Anticommuting sets for eight Majorana fermions with eight couplings

The γᵢ are Hermitian, with γᵢγⱼ + γⱼγᵢ = 2δᵢⱼ, and act on 16 states, of both fermion parities. A string is a Hermitian product such as iγ₁γ₂, and squares to 1. Enclose the lowest eigenvalue E₀ of
  (a) H = iγ₁γ₃ + 3iγ₁γ₄ + 2iγ₄γ₇ − iγ₆γ₈ − γ₁γ₅γ₆γ₇ + 3γ₂γ₅γ₇γ₈ − 3γ₃γ₄γ₅γ₆ + 2γ₃γ₅γ₆γ₈
  (b) H = −iγ₁γ₃ + iγ₁γ₄ − iγ₄γ₇ − iγ₆γ₈ − γ₁γ₅γ₆γ₇ + γ₂γ₅γ₇γ₈ + γ₃γ₄γ₅γ₆ − γ₃γ₅γ₆γ₈

Bounds are rounded outwards (lower ones down, upper ones up). Percentages come from the rounded numbers as printed.

(a) Giving each term its own lowest eigenvalue, E₀ ≥ −16. These terms anticommute:
  iγ₁γ₃ with iγ₁γ₄, γ₁γ₅γ₆γ₇, γ₃γ₄γ₅γ₆, γ₃γ₅γ₆γ₈
  iγ₁γ₄ with iγ₄γ₇, γ₁γ₅γ₆γ₇, γ₃γ₄γ₅γ₆
  iγ₄γ₇ with γ₁γ₅γ₆γ₇, γ₂γ₅γ₇γ₈, γ₃γ₄γ₅γ₆
  iγ₆γ₈ with γ₁γ₅γ₆γ₇, γ₂γ₅γ₇γ₈, γ₃γ₄γ₅γ₆
  γ₂γ₅γ₇γ₈ with γ₃γ₄γ₅γ₆
  γ₃γ₄γ₅γ₆ with γ₃γ₅γ₆γ₈
A sum Σ aP of mutually anticommuting strings squares to Σ a², so it is at least −√(Σ a²). Splitting the terms into such groups,
  iγ₁γ₃ + 3iγ₁γ₄ − γ₁γ₅γ₆γ₇ ≥ −√(1 + 9 + 1) = −√11
  −3γ₃γ₄γ₅γ₆ + 2iγ₄γ₇ + 3γ₂γ₅γ₇γ₈ ≥ −√(9 + 4 + 9) = −√22
  −iγ₆γ₈ + 2γ₃γ₅γ₆γ₈ ≥ −3 (term by term)
and E₀ ≥ −3 − √11 − √22 ≥ −11.0071.

Putting a = ⟨P⟩ gives Σ⟨P⟩² ≤ 1 on any such set. These inequalities can be added with weights, even where the sets overlap. The weighted sets
  1 × {iγ₁γ₄, iγ₄γ₇, γ₃γ₄γ₅γ₆}
  2 × {iγ₁γ₄, iγ₄γ₇, γ₁γ₅γ₆γ₇}
  2 × {iγ₁γ₃, γ₃γ₄γ₅γ₆, γ₃γ₅γ₆γ₈}
  1 × {iγ₄γ₇, γ₂γ₅γ₇γ₈, γ₃γ₄γ₅γ₆}
  2 × {iγ₆γ₈, γ₂γ₅γ₇γ₈, γ₃γ₄γ₅γ₆}
add up to 2⟨iγ₁γ₃⟩² + 3⟨iγ₁γ₄⟩² + 4⟨iγ₄γ₇⟩² + 2⟨iγ₆γ₈⟩² + 2⟨γ₁γ₅γ₆γ₇⟩² + 3⟨γ₂γ₅γ₇γ₈⟩² + 6⟨γ₃γ₄γ₅γ₆⟩² + 2⟨γ₃γ₅γ₆γ₈⟩² ≤ 8. By Cauchy–Schwarz, with each squared coupling divided by its coefficient in that sum,
  ⟨H⟩² ≤ 8·(1/2 + 9/3 + 4/4 + 1/2 + 1/2 + 9/3 + 9/6 + 4/2) = 96,
so E₀ ≥ −4√6 ≥ −9.7980.

For an upper bound, start from the uniform mixture with iγ₁γ₄ = γ₃γ₅γ₆γ₈ = γ₂γ₅γ₇γ₈ = −1. With c = cos θ and s = sin θ, U = exp(iθG/2) has U†PU = cP + i·sPG if P anticommutes with G. Apply U in turn for
  G = iγ₄γ₈, c₁ = 12/13, s₁ = 5/13
  G = iγ₁γ₇, c₂ = 24/25, s₂ = −7/25
  G = γ₂γ₅γ₆γ₇, c₃ = 24/25, s₃ = 7/25
  G = γ₁γ₅γ₆γ₈, c₄ = 24/25, s₄ = 7/25
Only products of the fixed strings have nonzero means in the starting state, so ⟨iγ₁γ₃⟩ = −c₁s₄ = −84/325, ⟨iγ₁γ₄⟩ = −c₁c₂c₄ = −6912/8125, ⟨iγ₄γ₇⟩ = c₁s₂c₃ = −2016/8125, ⟨iγ₆γ₈⟩ = c₁c₂s₃ = 2016/8125, ⟨γ₁γ₅γ₆γ₇⟩ = −s₁s₂c₃s₄ = 1176/40625, ⟨γ₂γ₅γ₇γ₈⟩ = −c₁c₂c₃ = −6912/8125, ⟨γ₃γ₄γ₅γ₆⟩ = s₁ = 5/13, ⟨γ₃γ₅γ₆γ₈⟩ = −c₁c₄ = −288/325. This gives ⟨H⟩ = −84/325 + 3·(−6912/8125) + 2·(−2016/8125) − 2016/8125 − 1176/40625 + 3·(−6912/8125) − 3·(5/13) + 2·(−288/325) ≤ −9.0621.

Hence −9.7980 ≤ E₀ ≤ −9.0621, a gap of 8.1% of the trial energy's depth below the spectrum's mean (at 0). Numerically (uncertified) E₀ ≈ −9.4136, so the lower bound has 52% of the slack. In the numerical ground state the sets have Σ⟨P⟩² ≈ 0.86, 0.91, 0.99, 0.92, 0.95. Equality in the bound would need, among other things, ⟨iγ₁γ₃⟩ ≈ −0.41, ⟨γ₃γ₄γ₅γ₆⟩ ≈ 0.41 and ⟨iγ₁γ₄⟩ ≈ −0.82, where that state has −0.23, 0.35 and −0.77.

(b) Term by term, E₀ ≥ −8. Grouping the terms,
  −iγ₁γ₃ + γ₃γ₄γ₅γ₆ − γ₃γ₅γ₆γ₈ ≥ −√(1 + 1 + 1) = −√3
  iγ₁γ₄ − iγ₄γ₇ − γ₁γ₅γ₆γ₇ ≥ −√(1 + 1 + 1) = −√3
  −iγ₆γ₈ + γ₂γ₅γ₇γ₈ ≥ −√(1 + 1) = −√2
and E₀ ≥ −√2 − 2√3 ≥ −4.8784.

The weighted sets
  1 × {iγ₁γ₃, iγ₁γ₄, γ₁γ₅γ₆γ₇}
  7 × {iγ₁γ₄, iγ₄γ₇, γ₁γ₅γ₆γ₇}
  6 × {iγ₁γ₃, γ₃γ₄γ₅γ₆, γ₃γ₅γ₆γ₈}
  7 × {iγ₆γ₈, γ₂γ₅γ₇γ₈, γ₃γ₄γ₅γ₆}
add up to 7⟨iγ₁γ₃⟩² + 8⟨iγ₁γ₄⟩² + 7⟨iγ₄γ₇⟩² + 7⟨iγ₆γ₈⟩² + 8⟨γ₁γ₅γ₆γ₇⟩² + 7⟨γ₂γ₅γ₇γ₈⟩² + 13⟨γ₃γ₄γ₅γ₆⟩² + 6⟨γ₃γ₅γ₆γ₈⟩² ≤ 21. By Cauchy–Schwarz,
  ⟨H⟩² ≤ 21·(1/7 + 1/8 + 1/7 + 1/7 + 1/8 + 1/7 + 1/13 + 1/6) = 1163/52,
so E₀ ≥ −4.7293.

For an upper bound, start from the uniform mixture with iγ₁γ₃ = iγ₄γ₇ = iγ₆γ₈ = 1. Apply U in turn for
  G = γ₁γ₅γ₆γ₈, c₁ = 21/29, s₁ = −20/29
  G = iγ₁γ₇, c₂ = 15/17, s₂ = −8/17
  G = γ₂γ₅γ₆γ₇, c₃ = 15/17, s₃ = −8/17
Then ⟨iγ₁γ₃⟩ = c₁c₂ = 315/493, ⟨iγ₁γ₄⟩ = s₂ = −8/17, ⟨iγ₄γ₇⟩ = c₂c₃ = 225/289, ⟨iγ₆γ₈⟩ = c₃ = 15/17, ⟨γ₁γ₅γ₆γ₇⟩ = ⟨γ₃γ₄γ₅γ₆⟩ = 0, ⟨γ₂γ₅γ₇γ₈⟩ = s₃ = −8/17, ⟨γ₃γ₅γ₆γ₈⟩ = −s₁ = 20/29. This gives ⟨H⟩ = −315/493 − 8/17 − 225/289 − 15/17 − 8/17 − 20/29 ≤ −3.9306.

Hence −4.7293 ≤ E₀ ≤ −3.9306, a gap of 20% of the trial energy's depth below the spectrum's mean (at 0). Numerically E₀ ≈ −4.4457, so the upper bound has 64% of the slack. In the ground state the sets have Σ⟨P⟩² ≈ 0.66, 0.84, 1.00, 1.00. Equality in the bound would need, among other things, ⟨iγ₁γ₃⟩ ≈ 0.63, ⟨γ₃γ₄γ₅γ₆⟩ ≈ −0.34 and ⟨γ₁γ₅γ₆γ₇⟩ ≈ 0.56, where that state has 0.38, −0.19 and 0.49.